Slicing a valley into transverse oscillators

(a) A particle in two dimensions has H = −∇² + V with V = x⁴ + (3x⁴ + 1)²y² (ħ²/2m = 1). E₀ is its lowest energy. Bound E₀ from below by solving for y at fixed x, and from above by a trial state.
(b) As in (a), with V = 4x⁴ + (3x⁴ + 1)²y².

Bounds are rounded outwards (lower ones down, upper ones up). Gaps and percentages come from the rounded numbers as printed.

(a) At fixed x the y oscillator has energy at least 3x⁴ + 1. So E₀ is at least the lowest level of a particle on the line, for which now V = 4x⁴ + 1. Its ground state is even, so work on x > 0. For real W(x), integrating ‖ψ′ + Wψ‖² by parts gives H = A†A + U, with A = d/dx + W and U = V + W′ − W² (W(0) = 0 leaves no boundary term). As A†A ≥ 0, E₀ ≥ inf U, and a number lies under U if the difference can be written with no negative term.

With W = ax, U = 4x⁴ − a²x² + a + 1, and inf U is largest near a = 1.59. For W = 3x/2,
  W′ = 3/2 and W² = 9x²/4
  U = 4x⁴ − 9x²/4 + 5/2
  U − 13/6 = 4x⁴ − 9x²/4 + 1/3 = 4(x² − 9/32)² + 13/768 ≥ 0
so E₀ ≥ 13/6 > 2.16.

With W = bx² + ax, U = (4 − b²)x⁴ − 2abx³ − a²x² + 2bx + a + 1, and inf U is largest near a = 1.50 and b = 0.707. For W = 3x²/4 + 3x/2,
  W′ = 3x/2 + 3/2 and W² = 9x⁴/16 + 9x³/4 + 9x²/4
  U = 55x⁴/16 − 9x³/4 − 9x²/4 + 3x/2 + 5/2
  U − 37/15 = 55x⁴/16 − 9x³/4 − 9x²/4 + 3x/2 + 1/30 = x(x − 3/4)²(55x/16 + 93/32) + (45/256)(x − 23/60)² + 461/61440 ≥ 0
so E₀ ≥ 37/15 > 2.46.

Upper bound, in the plane. Under ψ², let x and y be independent Gaussians with variances α and β, and means 0. The Gaussian has ⟨H⟩ = 1/(4α) + 1/(4β) + 3α² + β(945α⁴ + 18α² + 1), and α = 1/6 and β = 1/3 give E₀ ≤ 3/2 + 3/4 + 1/12 + 107/144 = 443/144 < 3.08.

So 2.46 ≤ E₀ ≤ 3.08, a gap of 22% of the zero-point energy. Numerically (uncertified) E₀ ≈ 2.801. On the same scale the lower bounds 2.16 and 2.46 miss it by 23% and 12%, and the upper by 10%. The problem on the line has its level near 2.683, so slicing causes 35% of the best lower bound's miss.

(b) At fixed x the y oscillator has energy at least 3x⁴ + 1. So E₀ is at least the lowest level of a particle on the line, for which now V = 7x⁴ + 1.

With W = ax, U = 7x⁴ − a²x² + a + 1, and inf U is largest near a = 1.91. For W = 2x,
  W′ = 2 and W² = 4x²
  U = 7x⁴ − 4x² + 3
  U − 17/7 = 7x⁴ − 4x² + 4/7 = 7(x² − 2/7)² ≥ 0
so E₀ ≥ 17/7 > 2.42.

With W = bx² + ax, U = (7 − b²)x⁴ − 2abx³ − a²x² + 2bx + a + 1, and inf U is largest near a = 1.81 and b = 0.935. For W = x² + 9x/5,
  W′ = 2x + 9/5 and W² = x⁴ + 18x³/5 + 81x²/25
  U = 6x⁴ − 18x³/5 − 81x²/25 + 2x + 14/5
  U − 14/5 = 6x⁴ − 18x³/5 − 81x²/25 + 2x = x(x − 2/3)²(6x + 1751/400) + (9/400)x(x − 14/9)² ≥ 0
so E₀ ≥ 14/5 = 2.8.

Upper bound, in the plane. The Gaussian has ⟨H⟩ = 1/(4α) + 1/(4β) + 12α² + β(945α⁴ + 18α² + 1), and α = 1/6 and β = 1/3 give E₀ ≤ 3/2 + 3/4 + 1/3 + 107/144 = 479/144 < 3.33.

So 2.80 ≤ E₀ ≤ 3.33, a gap of 17% of the zero-point energy. Numerically (uncertified) E₀ ≈ 3.112. On the same scale the lower bounds 2.42 and 2.80 miss it by 22% and 10%, and the upper by 7.0%. The problem on the line has its level near 3.028, so slicing causes 27% of the best lower bound's miss.